Local-energy lower bounds in the triplet M = 0⁻ sector of charges −1, −1, +5 with masses 1, 1, 8 in a plane

Particles 1, 2 and 3 have charges −1, −1, +5 and masses 1, 1, 8, and move in a continuous plane, with 1/r potentials. The first two are identical, with spin ½. With ħ = 1,
H = p₁²/2 + p₂²/2 + p₃²/16 − 5/r₁ − 5/r₂ + 1/r₁₂,
where r₁ and r₂ are measured from particle 3 and p₃ = −p₁ − p₂.
The triplet M = 0⁻ sector has angular momentum 0, odd parity under reflection and antisymmetry in the positions of 1 and 2. It has no s orbitals, so its continuum starts at E∞ = −4.93827160…, the 2p energy of the pair (1, 3), whose reduced mass is 8/9. Bound the bottom E₁ of its spectrum from below without knowing any higher level, with gaps relative to the binding energy B = E∞ − E₁.

Bounds and the final range are rounded outwards (lower ends down, upper ends up). Gaps come from the printed numbers.

Barta's inequality. Every function of the sector is A times a function of r₁, r₂, r₁₂, with A = x₁y₂ − y₁x₂. Take φ = N exp(−S) with N = A, which needn't be normalizable. Writing ψ = φf gives ⟨H⟩ = ∫ |φ|² Σᵢ|∇ᵢf|²/(2mᵢ) + ⟨Hφ/φ⟩, so E₁ is at least the infimum of the local energy Hφ/φ = V + Σᵢ(ΔᵢS − |∇ᵢS|² + 2∇ᵢS·∇ᵢN/N)/(2mᵢ), as the kinetic energy annihilates N. The poles of the potential V cancel if S's slope in each distance is exactly that pair's reduced mass times its attraction, divided by ½ (in a plane) plus the order of N's zero where that pair meets, here (8/9) × 5/1.5 and −0.5 × 1/1.5. That gives S₀ = (80/27)r₁ + (80/27)r₂ − (1/3)r₁₂ and, with θᵢ the angle at particle i,
Hφ/φ = −809/81 + (80/81) cos θ₁ + (80/81) cos θ₂ − (800/729) cos θ₃.
This is least on a straight line, since a stationary triangle would need all three cosines' coefficients to share a strict sign. With particle 1, 2 or 3 in the middle it is −8081/729, −8081/729 or −5041/729, so E₁ ≥ −8081/729. Dropping the repulsion and p₃² gives −100/9, which is worse. From above, 145 Hylleraas terms give E₁ ≤ −8.66061, which sets the scale B ≈ 3.722.

Cubic corrections. Take S = S₀ + P/(ℓ² + r₁² + r₂²) with ℓ = 1, where the cubic P leaves those slopes unchanged wherever two particles meet. Hφ/φ is concave in P, so the best P solves a convex problem. Its terms were dropped one at a time, always the one least missed on a sample of triangles. The table admits them in the reverse order, and gives the best bound so far:
term added | E₁ ≥ | gap/B
r₁₂² | −8081/729 | 0.65
(r₁³ + r₂³) | −9.89 | 0.33
(r₁ + r₂)(r₁r₂ − r₁₂²) | −9.576 | 0.25
[r₁r₂(r₁ + r₂ − r₁₂) + r₁₂(r₁² + r₂²)/2] | −9.541 | 0.24
r₁₂³ | −9.241 | 0.16
(r₁² + r₂²) | −9.162 | 0.13
With all the terms, ℓ = 0.2 gives −9.387, ℓ = 0.5 gives −9.259, ℓ = 3 gives −9.287 and ℓ = 6 gives −9.575.

Certificates. Clearing denominators turns Hφ/φ − E into a polynomial of degree 11, and its Bernstein coefficients are checked to be nonnegative on boxes of size and shape that cover all triangles, however large. With P's coefficients rounded, which can cost a little,
P = 0.38r₁₂² − 0.6(r₁³ + r₂³) proves E₁ ≥ −9.9;
P = 0.32r₁₂² − 0.39(r₁³ + r₂³) − 0.087(r₁ + r₂)(r₁r₂ − r₁₂²) proves E₁ ≥ −9.594;
P = 0.23(r₁² + r₂²) + 0.22r₁₂² − 0.56(r₁³ + r₂³) − 0.14r₁₂³ − 0.28(r₁ + r₂)(r₁r₂ − r₁₂²) + 0.3[r₁r₂(r₁ + r₂ − r₁₂) + r₁₂(r₁² + r₂²)/2] proves E₁ ≥ −9.185. On a few triangles, the local energy of S₀ compares as follows with that for the last P, whose three parts use the unrounded slopes:
r₁, r₂, r₁₂ | Hφ/φ for S₀ | S's three slopes | V | terms linear in S | quadratic term | Hφ/φ
0.3, 0.6, 0.3 | −11.09 | 2.96, 2.77, −0.155 | −21.67 | 22.86 | −10.32 | −9.13
0.3, 0.6, 0.9 | −6.91 | 2.99, 2.80, 0.0273 | −23.89 | 24.45 | −8.56 | −8.00
0.3, 1.5, 1.2 | −11.09 | 2.98, 2.37, 0.0705 | −19.17 | 19.61 | −9.02 | −8.58
0.6, 0.9, 1.2 | −8.17 | 2.85, 2.60, 0.102 | −13.06 | 12.61 | −8.59 | −9.04
1.2, 1.5, 0.3 | −11.09 | 2.79, 2.59, −0.214 | −4.17 | 4.73 | −9.12 | −8.56
1.8, 2.4, 3 | −8.60 | 2.71, 2.42, 0.132 | −4.53 | 4.12 | −7.92 | −8.33

What holds the cubic bound down at ℓ = 1. The dual optimum (uncertified) is a distribution over the triangles where Hφ/φ is least, here with r₁ ≤ r₂. Each row merges nearby triangles and shows the heaviest:
weight | r₁, r₂, r₁₂
61% | 0.71, 0.71, 1.13
15% | infinitely large, as 0.54 : 1.00 : 0.46 (flat)
14% | 0.210, 0.562, 0.352 (flat)
10% | ≈ 0, 0.696, 0.696 (flat)
< 1% | all others

Higher degrees. Take S = S₀ + P/(ℓ² + r₁² + r₂²)ⁿ, with P of degree 2n + 1 and ℓ from a coarse scan:
n | coefficients | ℓ | E₁ ≥ | gap/B | seconds
1 | 6 | 1 | −9.162 | 0.13 | 0.4
2 | 23 | 0.8 | −8.7229 | 0.017 | 2
3 | 55 | 0.8 | −8.671 | 0.0028 | 7
4 | 106 | 0.8 | −8.66242 | 4.9e-4 | 20
So −8.66242 ≤ E₁ ≤ −8.66061. The binding energy lies between 3.72233 and 3.72415.